Testing a trial state with one node for a well between two plateaus

A particle on the line has H = −d²/dx² + V with V = 2 tanh³x + 36 tanh²x (ħ²/2m = 1). E₀ < E₁ < … are its levels. Put t = tanh x ∈ (−1, 1), so that t′ = 1 − t² and V = 2t³ + 36t², which tends to 34 on the left and 38 on the right. The state ψ = (1/8 + t)φ with φ = sech⁶x has as many nodes as the eigenfunction of E₁, and mean energy C. Prove or refute the claim E₁ ≤ C.

Bounds are rounded outwards (lower ones down, upper ones up), and C is rounded towards E₁. Gaps and percentages come from the rounded numbers as printed.

The variational principle covers the trial state only if it is orthogonal to the exact lowest state. Here ψ′/φ = −7t² − 3t/4 + 1. Averaging over the normalized φ², (n + 12)⟨tⁿ⁺¹⟩ = n⟨tⁿ⁻¹⟩, so ⟨t⟩ = 0, ⟨t²⟩ = 1/13, ⟨t³⟩ = 0, ⟨t⁴⟩ = 1/65 and ⟨t⁵⟩ = 0. Then
  norm = ⟨t² + t/4 + 1/64⟩ = 1/13 + 1/64 = 77/832
  kinetic = ⟨49t⁴ + 21t³/2 − 215t²/16 − 3t/2 + 1⟩ = 49/65 − 215/208 + 1 = 749/1040
  potential = ⟨2t⁵ + 73t⁴/2 + 289t³/32 + 9t²/16⟩ = 73/130 + 9/208 = 629/1040
so C = (749/1040 + 629/1040)/(77/832) = 5512/385 < 14.317.

Let ξ = P exp(−∫W dx) have one node. States that vanish at ξ's node form a subspace of codimension one, on which Barta's argument works on each side, so E₁ ≥ inf U with U = Hξ/ξ = V + W′ − W² + (2WP′ − P″)/P. W is chosen to cancel the pole, and primes mean d/dx. Take P = t + 1/60 and W = 53t/12 + 13/144. Then
  2WP′ − P″ = −65t³/6 − 13t²/72 + 65t/6 + 13/72 = (65/6 − 65t²/6)(t + 1/60)
  V + W′ − W² = 2t³ + 1739t²/144 − 689t/864 + 91415/20736
  U = 2t³ + 179t²/144 − 689t/864 + 316055/20736
  U − 151/10 = (t − 1/4)²(2t + 1017/496) + (215/1116)(t + 4/15)² ≥ 0
so E₁ ≥ 151/10 = 15.1. That exceeds C, so the claim is false.

A second Ritz value is always an upper bound. Take φ = (sech x)^(9/2) and the orthogonal χ = tφ. Matrix elements are taken as (g, Hh) = ∫(g′h′ + Vgh). Averaging over the normalized φ², (n + 9)⟨tⁿ⁺¹⟩ = n⟨tⁿ⁻¹⟩, so ⟨t⟩ = 0, ⟨t²⟩ = 1/10, ⟨t³⟩ = 0, ⟨t⁴⟩ = 1/40 and ⟨t⁵⟩ = 0. Then
  (φ, Hφ) = ⟨2t³ + 225t²/4⟩ = 45/8
  (φ, Hχ) = ⟨2t⁴ + 243t³/4 − 9t/2⟩ = 1/20
  (χ, Hχ) = ⟨2t⁵ + 265t⁴/4 − 11t² + 1⟩ = 53/32 − 11/10 + 1 = 249/160
  ‖χ‖² = ⟨t²⟩ = 1/10
The Ritz values solve (E − 45/8)(E − 249/16) = 1/40, so E₀ ≤ 339/32 − √((159/32)² + 1/40) < 5.623 and E₁ ≤ 339/32 + √((159/32)² + 1/40) < 15.566.

So 15.100 ≤ E₁ ≤ 15.566, a gap of 4.7% of the spacing E₁ − E₀ (10.0). Numerically (uncertified) E₁ ≈ 15.5477. On the same scale the lower bound misses it by 4.5%, and the upper by 0.18%.